Three-spin clusters in a Heisenberg magnet on a graph of seven sites and eight bonds

Site i has spin sᵢ and spin vector Sᵢ (ħ = 1). Enclose the lowest eigenvalue E₀ of
  (a) H = 2S₁·S₂ + 3S₂·S₃ + 3S₃·S₄ + 2S₃·S₅ + 2S₃·S₆ + 3S₅·S₆ + 2S₅·S₇ + 2S₆·S₇, with all spins 1/2
  (b) H = 4S₁·S₂ + 2S₂·S₃ + 3S₃·S₄ + 3S₃·S₅ + 3S₃·S₆ + 3S₅·S₆ + 3S₅·S₇ + 3S₆·S₇, with all spins 1/2
  (c) H = 5S₁·S₂ + 3S₂·S₃ + 3S₃·S₄ + 6S₃·S₅ + 6S₃·S₆ + 5S₅·S₆ + 3S₅·S₇ + 3S₆·S₇, with all spins 1/2

Bounds are rounded outwards (lower ones down, upper ones up). Percentages come from the rounded numbers as printed.

(a) Giving each term its own lowest eigenvalue, E₀ ≥ −57/4. On the doublets of three spins ½, the swaps 2Sᵢ·Sⱼ + ½ act as reflections in mirrors 60° apart. So a cluster with couplings u, v, w has the levels −(u + v + w)/4 ± R/2, with R² = u² + v² + w² − uv − uw − vw, and a quartet at (u + v + w)/4. Split H into these parts:
  2S₁·S₂ + 2S₂·S₃ has R² = 4 + 4 − 4 = 4, minimum −2
  S₂·S₃ + S₃·S₄ has R² = 1 + 1 − 1 = 1, minimum −1
  S₃·S₄ + S₃·S₅ has R² = 1, minimum −1
  S₃·S₄ + S₃·S₆ has R² = 1, minimum −1
  S₃·S₅ + S₃·S₆ + S₅·S₆ has R² = 1 + 1 + 1 − 1 − 1 − 1 = 0, minimum −3/4
  2S₅·S₆ + 2S₅·S₇ + 2S₆·S₇ has R² = 4 + 4 + 4 − 4 − 4 − 4 = 0, minimum −3/2
The shared terms add up: 2 + 1 = 3 for S₂·S₃; 1 + 1 + 1 = 3 for S₃·S₄; 1 + 1 = 2 for S₃·S₅, S₃·S₆; 1 + 2 = 3 for S₅·S₆. So E₀ ≥ −29/4 = −7.25.

For an upper bound, take 2a − b, where a = (1,2)(3,4)(5,6), b = (1,4)(2,3)(5,6) are products of singlets (↑↓ − ↓↑)/√2, with the free spin up. Between two of them, Sᵢ·Sⱼ is −3/4 or 3/4 times the overlap if their bonds link i to j in an odd or even number of steps, and otherwise 0. So
  ⟨a|H|a⟩ = (3/4)(−2 − 3 − 3) = −6
  ⟨a|b⟩ = −1/2, ⟨a|H|b⟩ = (−3/8)(−2 − 3 − 3 − 3) = 33/8
  ⟨b|H|b⟩ = (3/4)(−3 − 3) = −9/2
and ⟨H⟩ = [4·(−6) − 4·(33/8) − 9/2]/[4 − 4·(−1/2) + 1] = −45/7 ≤ −6.4285.

Hence −7.25 ≤ E₀ ≤ −6.4285, a gap of 13% of the trial energy's depth below the spectrum's mean (at 0). Numerically (uncertified) E₀ ≈ −6.4294, so the lower bound has over 99% of the slack.

(b) Term by term, E₀ ≥ −18. Split H into these parts:
  4S₁·S₂ + 2S₂·S₃ has R² = 16 + 4 − 8 = 12, minimum −3/2 − √3
  (3/2)S₃·S₄ + (3/2)S₃·S₅ has R² = 9/4 + 9/4 − 9/4 = 9/4, minimum −3/2
  (3/2)S₃·S₄ + (3/2)S₃·S₆ has R² = 9/4, minimum −3/2
  (3/2)S₃·S₅ + (3/2)S₃·S₆ has R² = 9/4, minimum −3/2
  3S₅·S₆ + 3S₅·S₇ + 3S₆·S₇ has R² = 9 + 9 + 9 − 9 − 9 − 9 = 0, minimum −9/4
Here 3/2 + 3/2 = 3 for S₃·S₄, S₃·S₅, S₃·S₆. So E₀ ≥ −33/4 − √3 ≥ −9.9821.

For an upper bound, take 3a + 4b + 2c, where a = (1,2)(3,4)(5,7), b = (1,2)(3,5)(6,7), c = (1,2)(4,7)(5,6). So
  ⟨a|H|a⟩ = (3/4)(−4 − 3 − 3) = −15/2
  ⟨a|b⟩ = 1/4, ⟨a|H|b⟩ = (3/16)(−4 − 3 − 3 − 3 + 3 − 3 − 3) = −3
  ⟨a|c⟩ = −1/4, ⟨a|H|c⟩ = (−3/16)(−4 − 3 − 3 + 3 − 3 − 3 + 3) = 15/8
  ⟨b|H|b⟩ = (3/4)(−4 − 3 − 3) = −15/2
  ⟨b|c⟩ = −1/4, ⟨b|H|c⟩ = (−3/16)(−4 + 3 − 3 + 3 − 3 + 3 − 3) = 3/4
  ⟨c|H|c⟩ = (3/4)(−4 − 3) = −21/4
and ⟨H⟩ = [9·(−15/2) + 24·(−3) + 12·(15/8) + 16·(−15/2) + 16·(3/4) + 4·(−21/4)]/[9 + 24·(1/4) + 12·(−1/4) + 16 + 16·(−1/4) + 4] = −123/14 ≤ −8.7857.

Hence −9.9821 ≤ E₀ ≤ −8.7857, a gap of 14% of the trial energy's depth below the spectrum's mean (at 0). Numerically E₀ ≈ −8.9582, so the lower bound has 86% of the slack.

(c) Term by term, E₀ ≥ −51/2. Split H into these parts:
  5S₁·S₂ + 3S₂·S₃ has R² = 25 + 9 − 15 = 19, minimum −2 − √19/2
  (3/2)S₃·S₄ + (3/2)S₃·S₅ has R² = 9/4, minimum −3/2
  (3/2)S₃·S₄ + (3/2)S₃·S₆ has R² = 9/4, minimum −3/2
  (9/2)S₃·S₅ + (9/2)S₃·S₆ + 2S₅·S₆ has R² = 81/4 + 81/4 + 4 − 81/4 − 9 − 9 = 25/4, minimum −4
  3S₅·S₆ + 3S₅·S₇ + 3S₆·S₇ has R² = 0, minimum −9/4
Here 3/2 + 3/2 = 3 for S₃·S₄; 3/2 + 9/2 = 6 for S₃·S₅, S₃·S₆; 2 + 3 = 5 for S₅·S₆. So E₀ ≥ −45/4 − √19/2 ≥ −13.4295.

For an upper bound, take 2a + 2b + c, where a = (1,2)(3,5)(6,7), b = (1,2)(3,6)(5,7), c = (1,2)(3,4)(5,7). So
  ⟨a|H|a⟩ = (3/4)(−5 − 6 − 3) = −21/2
  ⟨a|b⟩ = 1/2, ⟨a|H|b⟩ = (3/8)(−5 − 6 − 6 + 5 − 3 − 3) = −27/4
  ⟨a|c⟩ = 1/4, ⟨a|H|c⟩ = (3/16)(−5 − 3 − 6 − 6 + 5 − 3 − 3) = −63/16
  ⟨b|H|b⟩ = (3/4)(−5 − 6 − 3) = −21/2
  ⟨b|c⟩ = 1/2, ⟨b|H|c⟩ = (3/8)(−5 − 3 − 6 − 3) = −51/8
  ⟨c|H|c⟩ = (3/4)(−5 − 3 − 3) = −33/4
and ⟨H⟩ = [4·(−21/2) + 8·(−27/4) + 4·(−63/16) + 4·(−21/2) + 4·(−51/8) − 33/4]/[4 + 8·(1/2) + 4·(1/4) + 4 + 4·(1/2) + 1] = −375/32 ≤ −11.7187.

Hence −13.4295 ≤ E₀ ≤ −11.7187, a gap of 15% of the trial energy's depth below the spectrum's mean (at 0). Numerically E₀ ≈ −11.9573, so the lower bound has 86% of the slack.